A one-dimensional cluster A₂BC with contact forces

The real line holds two bosons A of mass 1, one particle B of mass 3 and one particle C of mass 1. H = Σpᵢ²/2mᵢ + Σgᵢⱼδ(xᵢ − xⱼ) over six pairs (ħ = 1), where g(AA) = −2, g(AB) = −2, g(AC) = −1 and g(BC) = 1. Is A₂BC stable, and where is the bottom E of its spectrum?

Decimal bounds, including those on the margin of stability, are rounded outwards (lower ones down, upper ones up). Percentages come from the printed bounds.

A pair of reduced mass μ has the cusp exp(−κ|x|), with κ = −μg: κ(AA) = 2 × 1/2 = 1, κ(AB) = 2 × 3/4 = 3/2, κ(AC) = 1 × 1/2 = 1/2 and κ(BC) = −1 × 3/4 = −3/4. So A₂ is bound at −½ × 1 × 2 = −1, AB is bound at −½ × 3/2 × 2 = −3/2 and AC is bound at −½ × 1/2 × 1 = −1/4.

Hall–Post: the internal kinetic energy is the sum of the pairs' relative ones with weights (mᵢ + mⱼ)/6, and each weight divides that pair's energy. Dropping the BC repulsion leaves E ≥ −1/(1/3) − 2 × (3/2)/(2/3) − 2 × (1/4)/(1/3) = −9.

Barta: E is at least the least Hψ/ψ of any positive ψ. The product ψ of the six cusps cancels every δ, and decays in each gap at the rate a = Σκ of the pairs spanning it. With vᵢ = −∂ᵢ ln ψ/mᵢ, the six orderings up to reflection have
ordering | a | v | Hψ/ψ = −Σ½mv² | probability
AABC | 3, 4, 1/4 | −3, −1, 5/4, 1/4 | −9/2 − 1/2 − 75/32 − 1/32 = −59/8 | 81/454
AACB | 3, 4, 9/4 | −3, −1, 7/4, 3/4 | −9/2 − 1/2 − 49/32 − 27/32 = −59/8 | 9/454
ABAC | 3, 9/4, 1/4 | −3, 1/4, 2, 1/4 | −9/2 − 3/32 − 2 − 1/32 = −53/8 | 72/227
ABCA | 3, 9/4, 3 | −3, 1/4, −3/4, 3 | −9/2 − 3/32 − 9/32 − 9/2 = −75/8 | 6/227
ACAB | 3, 9/4, 9/4 | −3, 3/4, 0, 3/4 | −9/2 − 9/32 − 27/32 = −45/8 | 8/227
BAAC | 9/4, 9/4, 1/4 | −3/4, 0, 2, 1/4 | −27/32 − 2 − 1/32 = −23/8 | 96/227
The least value, in ABCA, proves E ≥ −75/8 = −9.3750. The probabilities go as 1/Πa, and averaging gives E ≤ −9489/1816 ≤ −5.2252.

The v need not be a gradient. Squaring ∂ᵢ + mᵢvᵢ proves E ≥ −max Σ½mv² whenever the separation speeds of two neighbours, before and after their exchange, add up to at least −2g: 4 for AA, 4 for AB, 2 for AC and −2 for BC. The optimum rounds to this, with v reversed and negated in mirror images.
ordering | v | Σ½mv²
AABC | −2.78, −0.78, 1.04, 0.42 | 5.879
AACB | −2.66, −0.66, 1.87, 0.49 | 5.8642
ABAC | −2.57, −0.13, 2.05, 0.93 | 5.8615
ABCA | −2.33, 0.24, −0.76, 2.36 | 5.87445
ACAB | −2.89, 0.14, −0.39, 1.04 | 5.8843
BAAC | −1.28, 0.28, 2.28, 1.25 | 5.87725
In ABAC, for instance, AB has 2.44 + 1.56 = 4 with BAAC, BA has 2.18 + 1.82 = 4 with AABC and AC has −1.12 + 3.12 = 2 with ABCA. Hence E ≥ −5.8843.

For an upper bound, let the rate in a gap depend freely on the two groups that it separates: a = 2.8 for A–ABC, 3.1 for B–A₂C, 0.71 for C–A₂B, 3.8 for A₂–BC and 2.8 for AB–AC.
ordering | probability | v | Σ½mv² | contacts Σga
AABC | 0.2239 | −2.8, −1, 1.03, 0.71 | 6.263 | −5.6 − 7.6 + 0.71 = −12.49
AACB | 0.0513 | −2.8, −1, 0.7, 31/30 | 6.267 | −5.6 − 3.8 + 3.1 = −6.3
ABAC | 0.3038 | −2.8, 0, 2.09, 0.71 | 6.356 | −5.6 − 5.6 − 0.71 = −11.91
ABCA | 0.0770 | −2.8, 0, 0, 2.8 | 7.840 | −5.6 + 2.8 − 2.8 = −5.6
ACAB | 0.0696 | −2.8, 0, −0.3, 31/30 | 5.567 | −2.8 − 2.8 − 6.2 = −11.8
BAAC | 0.2744 | −31/30, 0.3, 2.09, 0.71 | 4.083 | −6.2 − 5.6 − 0.71 = −12.51
The unrounded entries give E ≤ −5.6567, and sums of 3, 8 and 24 such functions, with identical particles told apart and then symmetrized, give −5.6950, −5.7301 and −5.7362 (1.3 s).

Against E ≤ −5.7362, relative gaps are 57% for Hall–Post, 63% for Barta and 2.4% for the unrounded v, whose bound is −5.8725 (40 ms). Dropping the BC repulsion lowers that to −6.478. Uncertified, the optimum's multipliers (and the trial state) give probability 0.291 (0.307) to ABAC, 0.196 (0.242) to BAAC and 0.244 (0.236) to AABC, the trial state's three likeliest orderings, while ⟨δ⟩ is 1.56 (1.53) for AA, 1.88 (1.90) for AB, 0.75 (0.65) for AC and 0.39 (0.49) for BC.

The same bound on the fragments gives thresholds of at least −5.3394 for C + A₂B, at least −1.8832 for B + A₂C, −7/4 for AB + AC, at least −1.6506 for A + ABC and −1 for A₂ + BC. So A₂BC is stable, by at least 0.3968, or about 6.9% of |E|.